Effective mass along ∇z from the ground state's density, in a hexagonal lattice with space group P6₃/mcm

In the infinite continuum, H = −∇² + (∇²√ρ)/√ρ has ground state √ρ, where

ρ = 1 + 0.15 C₁ − 0.3 C₂
C₁ = cos 2x + cos 2y + cos(2x − 2y)
C₂ = [sin(2x − y) − sin(x − 2y) − sin(x + y)] sin z

The coordinates are the phases of the reciprocal basis vectors, in which ∇² = ∂x² + ∂x∂y + ∂y² + 1.5∂z². For small k along ∇z the lowest band is φ|k|². Bound φ = m/m*, which is also a mean-field condensate's superfluid fraction at this density.

Bounds are rounded outwards (lower ones down, upper ones up). Percentages come from the printed numbers.

For periodic u, the state √ρ exp(iκ(z + u)) has energy κ²J, where J = ⟨ρ|∇(z + u)|²⟩ is a mean over the cell. The best u is exact to order κ², so φ = min J/1.5. Subdividing the cell proves 0.15 ≤ ρ ≤ 1.89, so φ ≥ 0.15. By Cauchy–Schwarz, any conserved current also gives a lower bound. A uniform one gives φ ≥ 1/⟨1/ρ⟩ ≥ 0.87, and straight streamlines (Leggett) the mean of each line's harmonic mean, φ ≥ 0.92. At fixed z, ρ averages to 1, so no u(z) improves on φ ≤ 1.

Any u has a residual r = ∇·ρ∇(z + u), and correcting it would lower J by exactly ⟨r (−∇·ρ∇)⁻¹ r⟩. Replacing ρ there by its extremes puts the minimum between J − R/0.15 and J − R/1.89, where R = ⟨r (−∇²)⁻¹ r⟩. These seven waves are needed, with −∇²f = tf:

wave | t | mean square
f₁ = [sin(2x − y) − sin(x − 2y) − sin(x + y)] cos z | 4.5 | 3/4
f₂ = sin 2z | 6 | 1/2
f₃ = [sin(3x − 2y) + sin(3x − y) − sin(2x − 3y) − sin(2x + y) − sin(x − 3y) − sin(x + 2y)] cos z | 8.5 | 3/2
f₄ = [cos(2x − y) + cos(x − 2y) + cos(x + y)] sin 2z | 9 | 3/4
f₅ = [sin(4x − 3y) + sin(4x − y) − sin(3x − 4y) − sin(3x + y) − sin(x − 4y) − sin(x + 3y)] cos z | 14.5 | 3/2
f₆ = [cos 3x + cos 3y + cos(3x − 3y)] sin 2z | 15 | 3/4
f₇ = [cos(4x − 2y) + cos(2x − 4y) + cos(2x + 2y)] sin 2z | 18 | 3/4

∇z·∇C₁ = 0 and ∇z·∇C₂ = 1.5 f₁. So u = 0 has r = −0.45 f₁ and R = 0.45²×(3/4)/4.5 ≈ 0.03375, giving 0.850 ≤ φ ≤ 0.989, which gains nothing from below. Next vary u in f₁.

−∇·(C₁∇f₁) = −(9/4) f₃ + (15/4) f₅
−∇·(C₂∇f₁) = (9/4) f₂ − (9/4) f₄ + (15/4) f₆ − (9/4) f₇

With coefficient c₁, J = 1.5 + 0.675 c₁ + 3.375 c₁². Near its minimum, u = −0.1 f₁ has J ≈ 1.46625 and
r = −0.0675 f₂ − 0.03375 f₃ + 0.0675 f₄ + 0.05625 f₅ − 0.1125 f₆ + 0.0675 f₇.
Then R ≈ 0.00211 (its largest parts being 30% from f₆, 18% from f₄ and 18% from f₂), so 0.9681 ≤ φ ≤ 0.9768. The best u has the symmetry of ∇z·∇ρ, and all such waves up to a cutoff give:

symmetrized waves in u | J/1.5 ≤ | φ ≥ | φ ≤ | width/(1 − φ) | time
1 with t ≤ 4.5 | 0.9776 | 0.9681 | 0.9768 | 36% | 0.8 ms
3 with t ≤ 7 | 0.9773 | 0.9692 | 0.9767 | 31% | 18 ms
7 with t ≤ 13 | 0.9769 | 0.9713 | 0.9764 | 21% | 0.7 ms
16 with t ≤ 22 | 0.97591 | 0.97533 | 0.97586 | 2.2% | 0.6 ms
36 with t ≤ 36 | 0.975798 | 0.975707 | 0.975791 | 0.35% | 16 ms
80 with t ≤ 61.5 | 0.975780 | 0.975767 | 0.975779 | 0.050% | 2 ms
180 with t ≤ 104.5 | 0.97577634 | 0.97577547 | 0.97577627 | 0.0033% | 24 ms
397 with t ≤ 178 | 0.97577611 | 0.97577607 | 0.97577611 | 0.00017% | 49 ms

So 1.02482525 ≤ m*/m ≤ 1.02482530. Second order in ρ − 1 gives 1 − 0.03375/1.5, which is provably too high, by about 7.1% of 1 − φ. Along ∇x, φ lies in [0.9584, 0.9585], so that direction is heavier.

Changing the modulation gives:

ρ | second order | certified φ
1 + 0.075 C₁ − 0.15 C₂ | 0.9944 | [0.9942, 0.9943]
1 − 0.3 C₂ | 0.9775 | [0.9762, 0.9763]
1 + 0.15 C₁ | 1 | 1